How a potential on C2 polarizes the rest of tetracyanoethylene

Tetracyanoethylene, C₆N₄, has the SMILES N#CC(C#N)=C(C#N)C#N, whose order numbers its heavy atoms. It is held planar, with these (y, z) in Å and their images under y → −y and z → −z: N1 (−2.06, −2.20), C2 (−1.43, −1.22), C3 (−0.69, 0). Ĥ is the Coulomb Hamiltonian of 10 π electrons (54 more are frozen) in 10 orbitals: π₁² π₂² π₃² π₄² π₅² of Hartree–Fock (RHF) in cc-pVDZ, and the 5 virtual π combinations closest to the STO-3G space. Its rounded integrals define a finite-basis problem, not the continuum one. Energies are in Eh, with totals counted from E(RHF) = −444.941 Eh. The Fock levels are π₁ −0.652 (25% each on C3 and C6), π₂ −0.568, π₃ −0.539, π₄ −0.530, π₅ −0.434 (21% each on C3 and C6), π₆ −0.003 (28% each on C3 and C6), π₇ 0.238, π₈ 0.250, π₉ 0.308 and π₁₀ 0.414 (18% each on C3 and C6). Percentages are uncertified weights of orbitals on atoms and, below, of vectors in excitations i → a of the RHF determinant (only the largest are listed).

ψ is the lowest of 4936 ¹Ag states (in D₂h), with energy E₀. Let O_b be the number of π electrons on atom b, in Löwdin-orthogonalized projections of the valence STO-3G functions. Adding −εO_a to Ĥ, where a is C2, changes ⟨O_b⟩ by εR_b to first order. Bound R_b, first when b is C6. Bounds are rounded outwards. Widths are taken from the printed bounds; other table entries, intermediate steps and diagnostics use unrounded values.

As an exception, the self-response's ratio to the uncoupled one comes from the printed numbers. Its range is rounded outwards.

R_b = 2⟨f|K⁻¹|g⟩, where K = Ĥ − E₀, and f and g are the parts of O_aψ and O_bψ orthogonal to ψ. An untimed diagonalization, then verified, supplies ψ and the gap in K ⪰ Δ for each symmetry in which f has a part:
symmetry | states | lowest state | Δ | f consists of | ‖f‖ | ‖g‖ | ⟨f, g⟩
¹Ag | 4935 | 31% π₂ → π₆ | 0.314 | 21% π₂ → π₁₀ and 21% π₃ → π₇ | 0.2929 | 0.2465 | −0.0242
¹B₃g | 4816 | 41% π₃ → π₆ | 0.303 | 22% π₂ → π₇ and 21% π₄ → π₉ | 0.2964 | 0 | 0
¹B₁u | 4816 | 43% π₄ → π₆ | 0.302 | 23% π₂ → π₈ and 22% π₃ → π₉ | 0.2954 | 0 | 0
¹B₂u | 4836 | 79% π₅ → π₆ | 0.312 | 24% π₂ → π₉ and 22% π₃ → π₈ | 0.2956 | 0.5254 | 0.0267

For any x and y, with residuals r = f − Kx and s = g − Ky, J = ⟨f, y⟩ + ⟨x, s⟩ is off by ⟨r|K⁻¹|s⟩. As ‖2K⁻¹ − 1/Δ‖ ≤ 1/Δ, R_b lies in 2J + (⟨r, s⟩ ± ‖r‖‖s‖)/Δ, summed over symmetries (Barnsley–Robinson). With x = y = 0 this is (−0.02423 ± 0.2929×0.2465)/0.314 + (0.02670 ± 0.2956×0.5254)/0.312 ≈ [−0.72, 0.74]. Taking x = f/ω, with f's mean excitation energy ω = 0.656, 0.639, 0.644 and 0.643, and y likewise, gives 0.0142 + (−0.0008116 ± 0.03611×0.05374)/0.314 + (0.005085 ± 0.04278×0.1750)/0.312 ≈ [−0.003, 0.059]. Later rows make J stationary in larger spaces: the span of O_cψ over all atoms c, or excitations of the determinant. Widths are relative to the uncertified R_b = 0.0314.
x and y | dimension | ms | 2J | centre shift | ± | R_b | relative width | R_a
x = y = 0 | 0 | 450 | 0 | 0.008 | 0.728 | [−0.72, 0.74] | 4650% | [0.00, 2.27]
x ∝ f, y ∝ g | 4 | 610 | 0.0142 | 0.0137 | 0.0302 | [−0.003, 0.059] | 197% | [1.079, 1.116]
span of all O_cψ | 9 | 500 | 0.0329 | −0.0013 | 0.0126 | [0.019, 0.045] | 83% | [1.089, 1.107]
singles | 25 | 2400 | 0.037 | −0.01 | 0.44 | [−0.42, 0.47] | 2830% | [0.79, 2.04]
up to doubles | 350 | 1600 | 0.027 | 0.002 | 0.415 | [−0.39, 0.45] | 2680% | [0.80, 2.03]
up to triples | 2050 | 980 | 0.034 | −0.007 | 0.068 | [−0.05, 0.10] | 478% | [1.06, 1.26]
up to quadruples | 6600 | 2000 | 0.032 | −0.002 | 0.053 | [−0.03, 0.09] | 382% | [1.07, 1.24]
up to quintuples | 12802 | 4000 | 0.03149 | −0.00054 | 0.00309 | [0.0278, 0.0341] | 20% | [1.0950, 1.1031]

2J is no bound off the diagonal: it is too high in the row 'span of all O_cψ' and too low in 'x ∝ f, y ∝ g'. Pooling the symmetries, with one gap and total norms, would make the doubles' interval 1.6 times as wide. The 9 vectors made from the correlated ψ give an interval 32 times narrower than the 350 excitations of the determinant.

For all atoms, beside the uncertified sum over uncoupled RHF orbitals:
b | bonds from C2 | ⟨f, g⟩ | uncoupled | x ∝ f, y ∝ g | span of all O_cψ | up to quintuples | first of all the trial spaces to fix the sign
C2 | 0 | 0.3483 | 1.199 | [1.079, 1.116] | [1.089, 1.107] | [1.0950, 1.1031] | x ∝ f, y ∝ g
N1 | 1 | −0.3014 | −1.156 | [−1.021, −0.969] | [−1.009, −0.988] | [−1.0048, −0.9964] | x ∝ f, y ∝ g
C3 | 1 | −0.0509 | −0.058 | [−0.179, −0.118] | [−0.164, −0.138] | [−0.1526, −0.1464] | x ∝ f, y ∝ g
C4 | 2 | −0.0020 | 0.002 | [−0.029, 0.008] | [−0.020, −0.002] | [−0.0153, −0.0071] | span of all O_cψ
C6 | 2 | 0.0025 | 0.015 | [−0.003, 0.059] | [0.019, 0.045] | [0.0278, 0.0341] | span of all O_cψ
N5 | 3 | 0.0020 | −0.003 | [−0.011, 0.041] | [0.004, 0.025] | [0.0101, 0.0185] | span of all O_cψ
C7 | 3 | −0.0022 | −0.0005 | [−0.035, 0.002] | [−0.026, −0.008] | [−0.0204, −0.0123] | span of all O_cψ
C9 | 3 | −0.0010 | −0.001 | [−0.026, 0.011] | [−0.017, 0.001] | [−0.0115, −0.0034] | up to quintuples
N8 | 4 | 0.0030 | 0.001 | [−0.003, 0.049] | [0.015, 0.035] | [0.0207, 0.0291] | span of all O_cψ
N10 | 4 | 0.0016 | 0.002 | [−0.012, 0.040] | [0.006, 0.026] | [0.0117, 0.0202] | span of all O_cψ

Alternation of the sign with the number of bonds provably fails at C4 and N5. The uncoupled estimate has the wrong sign at C4 and N5. By the best bounds on R_a, the self-response is 0.91 to 0.93 times the uncoupled one.